Bottom of the lowest band, from local energies, in a base-centred monoclinic lattice with space group C2

A particle in the infinite continuum has H = −∇² + V, where

V = 1.5 C₁ + 1.5 C₂ − 1.5 C₃
C₁ = cos z
C₂ = cos x sin y
C₃ = cos(x − z) cos y

The coordinates are the phases bᵢ·r of the conventional cell's reciprocal basis, so ∇² = ∂x² + 0.5∂x∂z + 1.25∂y² + 1.5∂z², with energies in units of ħ²b₁²/2m. Reciprocal vectors G = (h, j, l) have integer entries with h + j even, and |G|² = h² + 0.5hl + 1.25j² + 1.5l². Bound the least energy E₀, which is measured from V's mean.

Bounds are rounded outwards (lower ones down, upper ones up). Percentages come from the printed numbers.

Term by term V ≥ −(1.5×1 + 1.5×1 + 1.5×1) = −4.5, and subdividing the cell proves V ≥ v = −3.63. To improve on E₀ ≥ −3.63, write H = (∇ + ∇S)†·(∇ + ∇S) + ε, with S real and periodic. Here ε = V + ∇²S − |∇S|² is the local energy of exp(−S). The first term is nonnegative and annihilates exp(−S), so min ε ≤ E₀ ≤ max ε (Barta).

Build S from C₁, C₂ and C₃. Each symmetrized wave C below has −∇²C = tC, so its coefficient in ∇Cᵢ·∇Cⱼ is that in CᵢCⱼ times (tᵢ + tⱼ − t)/2.

wave | t | size at most
C₁ | 1.5 | 1
C₂ | 2.25 | 1
C₃ | 3.25 | 1
C₄ = cos x cos y | 2.25 | 1
C₅ = cos(x − z) sin y | 3.25 | 1
C₆ = cos 2x | 4 | 1
C₇ = cos(x + z) sin y | 4.25 | 1
C₈ = cos 2y | 5 | 1
C₉ = cos 2z | 6 | 1
C₁₀ = sin 2y cos z | 6.5 | 1
C₁₁ = cos(x − 2z) cos y | 7.25 | 1
C₁₂ = cos(2x − 2z) | 8 | 1
C₁₃ = cos 2x cos 2y | 9 | 1
C₁₄ = cos(2x − z) sin 2y | 9.5 | 1
C₁₅ = cos(2x − 2z) cos 2y | 13 | 1

C₁² = 1/2 + (1/2) C₉, so |∇C₁|² = 3/4 − (3/4) C₉
C₁C₂ = (1/2) C₅ + (1/2) C₇, so ∇C₁·∇C₂ = (1/8) C₅ − (1/8) C₇
C₁C₃ = (1/2) C₄ + (1/2) C₁₁, so ∇C₁·∇C₃ = (5/8) C₄ − (5/8) C₁₁
C₂² = 1/4 + (1/4) C₆ − (1/4) C₈ − (1/4) C₁₃, so |∇C₂|² = 9/16 + (1/16) C₆ + (1/16) C₈ + (9/16) C₁₃
C₂C₃ = (1/4) C₁₀ + (1/4) C₁₄, so ∇C₂·∇C₃ = −(1/8) C₁₀ − (1/2) C₁₄
C₃² = 1/4 + (1/4) C₈ + (1/4) C₁₂ + (1/4) C₁₅, so |∇C₃|² = 13/16 + (3/16) C₈ − (3/16) C₁₂ − (13/16) C₁₅

For S = s₁C₁ + s₂C₂ + s₃C₃, ε has mean −0.75 s₁² − 0.5625 s₂² − 0.8125 s₃², and its terms include C₁ times 1.5 − 1.5 s₁, C₂ times 1.5 − 2.25 s₂ and C₃ times −1.5 − 3.25 s₃.

The coefficients 1, 2/3 and −6/13 would make ∇²S cancel V. Tuned for a term-by-term estimate, S = 0.005 C₁ + 0.66 C₂ − 0.46 C₃ gives
ε = −0.41696875 + 1.4925 C₁ + 0.015 C₂ − 0.005 C₃ + 0.002875 C₄ − 0.000825 C₅ − 0.027225 C₆ + 0.000825 C₇ − 0.0669 C₈ + 0.00001875 C₉ − 0.0759 C₁₀ − 0.002875 C₁₁ + 0.039675 C₁₂ − 0.245025 C₁₃ − 0.3036 C₁₄ + 0.171925 C₁₅.
The waves add up to at most 2.4502 in size, so E₀ ≥ −2.868.

Tuned for the true minimum, S = 0.44 C₁ + 0.43 C₂ − 0.35 C₃ gives
ε = −0.3487375 + 0.84 C₁ + 0.5325 C₂ − 0.3625 C₃ + 0.1925 C₄ − 0.0473 C₅ − 0.01155625 C₆ + 0.0473 C₇ − 0.034525 C₈ + 0.1452 C₉ − 0.037625 C₁₀ − 0.1925 C₁₁ + 0.02296875 C₁₂ − 0.10400625 C₁₃ − 0.1505 C₁₄ + 0.09953125 C₁₅.
At (0, 3π/2, π), ε ≈ −1.526, and subdivision proves −1.619 ≤ ε ≤ 1.49 everywhere.

Since min ε is concave in S, it can be maximized numerically, and then proved by subdivision. The listed waves join S in order of their terms' sizes in the last ε above. The shortfall is measured from the upper end of −0.9755 ≤ E₀ ≤ −0.9754, which Ritz's method and a Schur complement give in 511 fully symmetric functions (the ground state is positive, so it has that symmetry).

waves in S | rounded coefficients of C₁, C₂, C₃ | E₀ ≥ | relative shortfall | time
C₁, C₂ and C₃ | 0.44, 0.43, −0.35 | −1.619 | 66% | 86 ms
+ C₄, C₁₁ | 0.54, 0.51, −0.35 | −1.361 | 40% | 0.1 s
+ C₉, C₁₃, C₁₄ | 0.67, 0.58, −0.37 | −1.218 | 25% | 0.3 s
+ C₅, C₆, C₇, C₈, C₁₀, C₁₂, C₁₅ | 0.68, 0.54, −0.38 | −1.119 | 15% | 1.5 s
+ 15 more from the previous row's ε | 0.72, 0.56, −0.41 | −1.076 | 10% | 1.0 s

Second-order perturbation theory gives −1.5²×(1/2)/1.5 − 1.5²×(1/4)/2.25 − 1.5²×(1/4)/3.25 ≈ −1.173, which is provably too low, by about 20% of |E₀|.

Scale V by λ, and compare the first row's bound and relative shortfall with those of the Schur complement on the 6 functions of least t, which lowers λV among the rest to a floor proved afresh for each λ. Barta's bounds use the unrounded coefficients.

λ | E₀ at most | floor of λV | rounded coefficients in S | Barta | Schur
0.25 | −0.07211 | −0.906 | 0.19, 0.15, −0.11 | −0.1858 (158%) | −0.07227 (0.22%)
1 | −0.9754 | −3.63 | 0.44, 0.43, −0.35 | −1.619 (66%) | −1.107 (13%)
4 | −8.15 | −14.5 | 0.86, 0.97, −0.90 | −9.69 (19%) | −12.62 (55%)
16 | −44.7 | −58 | 1.7, 2.1, −2.0 | −47.4 (6.0%) | −63.4 (42%)

Barta's bound is the higher only at λ = 4 and 16.